Exact dimer ground states of a spin-½ chain with two dimers per cell

Each cell n ∈ ℤ has spins aₙ, bₙ, cₙ and dₙ of length ½ (ħ = 1), in that order. With Tₙ = aₙ + bₙ and Uₙ = cₙ + dₙ,

H = D + λV, D = Σₙ [0.5 Tₙ² + 0.5 Uₙ²], V = Σₙ [bₙ·Tₙ₊₁ + cₙ·Tₙ₊₁ + dₙ·Tₙ₊₁ + 2 dₙ·Tₙ].

Singlets on these dimers have energy 0. Bracket the range −λ₋ ≤ λ ≤ λ₊ in which no state is lower.

Bounds are rounded outwards (lower ones down, upper ones up), but values after ≈ are rounded to the nearest. Percentages come from the printed bounds.

If C is a spin, or a sum of spins, outside a dimer of total spin T, and has length at most ℓ, then −r T²/2 ≤ C·T ≤ ℓ T²/2, with r = 1 for ℓ = ½ and ℓ + 1 otherwise, the triplet being the worst case. H ≥ 0 as long as each dimer's term in D pays for its terms in λV.

For λ > 0, the terms of V, grouped by dimer, obey (bₙ₋₁ + cₙ₋₁ + dₙ₋₁ + dₙ)·Tₙ + dₙ·Tₙ ≥ −(3 + 1) Tₙ²/2, so λ₊ ≥ 1/4. H is also the sum of the translates of

0.36 T₂² + 0.14 T₃² + 0.03 U₁² + 0.47 U₂² + λ[0.34 b₁·T₂ + 0.66 b₂·T₃ + 0.32 c₁·T₂ + 0.68 c₂·T₃ + 0.14 d₁·T₂ + 0.86 d₂·T₃ + 2 d₂·T₂],

which on b₁…b₃ first turns negative at |λ| = 0.4816 for total spin ½, 0.4847 for 3/2, 0.6097 for 5/2 and 1.1862 for 7/2 (and no sooner for any other), so λ₊ ≥ 0.481.

Any state with ⟨λV⟩ < 0 wins once |λ| > ⟨D⟩/|⟨V⟩|. Trial states that gained little or nothing are left out. As a product state that repeats every two cells, couple a₁ with d₁ to a singlet, so that ⟨a₁·d₁⟩ = −3/4; couple b₁ + c₁ (spin 1) with a₂ to total spin ½, pointing up, so that, for example, ⟨b₁·a₂⟩ = −1/2, ⟨bᶻ₁⟩ = 1/3 and ⟨aᶻ₂⟩ = −1/6; likewise b₂ + c₂ with d₂, pointing down. Per cell this has ⟨D⟩ = 23/18 and ⟨V⟩ = −71/36, so λ₊ ≤ 46/71 ≈ 0.6479. The best state of a finite run, with singlets elsewhere, gives λ₊ ≤ 0.5706 on a₁…d₂ (total spin 0) and 0.5427 on a₁…d₃ (0). Matrix-product states of bond dimension χ give λ₊ ≤ 1.4226/2.7122 ≤ 0.5246 (χ = 4), 1.2375/2.4752 ≤ 0.5 (χ = 8) and 1.1833/2.3755 ≤ 0.4982 (χ = 16). The shares printed above for b₁…b₃ are rounded, so its optimized bound below is higher. Sharing each term among its copies in a cluster, equally or optimally, gives these lower bounds on λ₊:

best cluster tried of each length | equal shares | optimized | short of 0.4982 by | time
a₁…b₂ | 0.446 | 0.448 | 10% | 0.03 s
d₁…b₃ | 0.388 | 0.452 | 9.3% | 0.03 s
a₁…d₂ | 0.382 | 0.467 | 6.3% | 0.05 s
b₁…b₃ | 0.313 | 0.482 | 3.3% | 0.08 s
a₁…b₃ | 0.439 | 0.487 | 2.2% | 0.2 s
a₁…c₃ | 0.439 | 0.487 | 2.2% | 0.7 s
a₁…d₃ | 0.450 | 0.4885 | 1.9% | 4 s

So 0.4885 ≤ λ₊ ≤ 0.4982. The lower bound comes from the row a₁…d₃, and the upper from the state with χ = 16, by separate certificates that are not printed.

For λ < 0, the terms of −V, grouped by dimer, obey −(bₙ₋₁ + cₙ₋₁ + dₙ₋₁ + dₙ)·Tₙ − dₙ·Tₙ ≥ −(2 + 1/2) Tₙ²/2, so λ₋ ≥ 2/5. H is also the sum of the translates of

0.26 T₁² + 0.24 T₂² + 0.5 U₁² + λ[b₁·T₂ + c₁·T₂ + d₁·T₂ + 2 d₁·T₁],

which on a₁…b₂ first turns negative at |λ| = 0.7720 for total spin 1, 0.7678 for 2 and 0.8000 for 3 (and no sooner for any other), so λ₋ ≥ 0.767.

As a product state that repeats every cell, point a₁, b₁, c₁, d₁ up. Per cell this has ⟨D⟩ = 2 and ⟨V⟩ = 5/2, so λ₋ ≤ 4/5. Matrix-product states give λ₋ ≤ 1.2771/1.6346 ≤ 0.7813 (χ = 8) and 1.2833/1.6447 ≤ 0.7803 (χ = 16). The shares printed above for a₁…b₂ are rounded, so its optimized bound below is higher. Clusters give these lower bounds on λ₋:

best cluster tried of each length | equal shares | optimized | short of 0.7803 by | time
a₁…b₂ | 0.7499 | 0.7679 | 1.6% | 0.03 s
a₁…c₂ | 0.7499 | 0.7679 | 1.6% | 0.03 s
c₁…b₃ | 0.640 | 0.769 | 1.4% | 0.05 s
b₁…b₃ | 0.513 | 0.770 | 1.3% | 0.08 s
a₁…b₃ | 0.677 | 0.7729 | 0.95% | 0.2 s
a₁…c₃ | 0.677 | 0.7729 | 0.95% | 0.7 s
c₁…b₄ | 0.630 | 0.7736 | 0.86% | 3 s

So 0.7736 ≤ λ₋ ≤ 0.7803. The lower bound comes from the row c₁…b₄, and the upper from the state with χ = 16, by separate certificates that are not printed.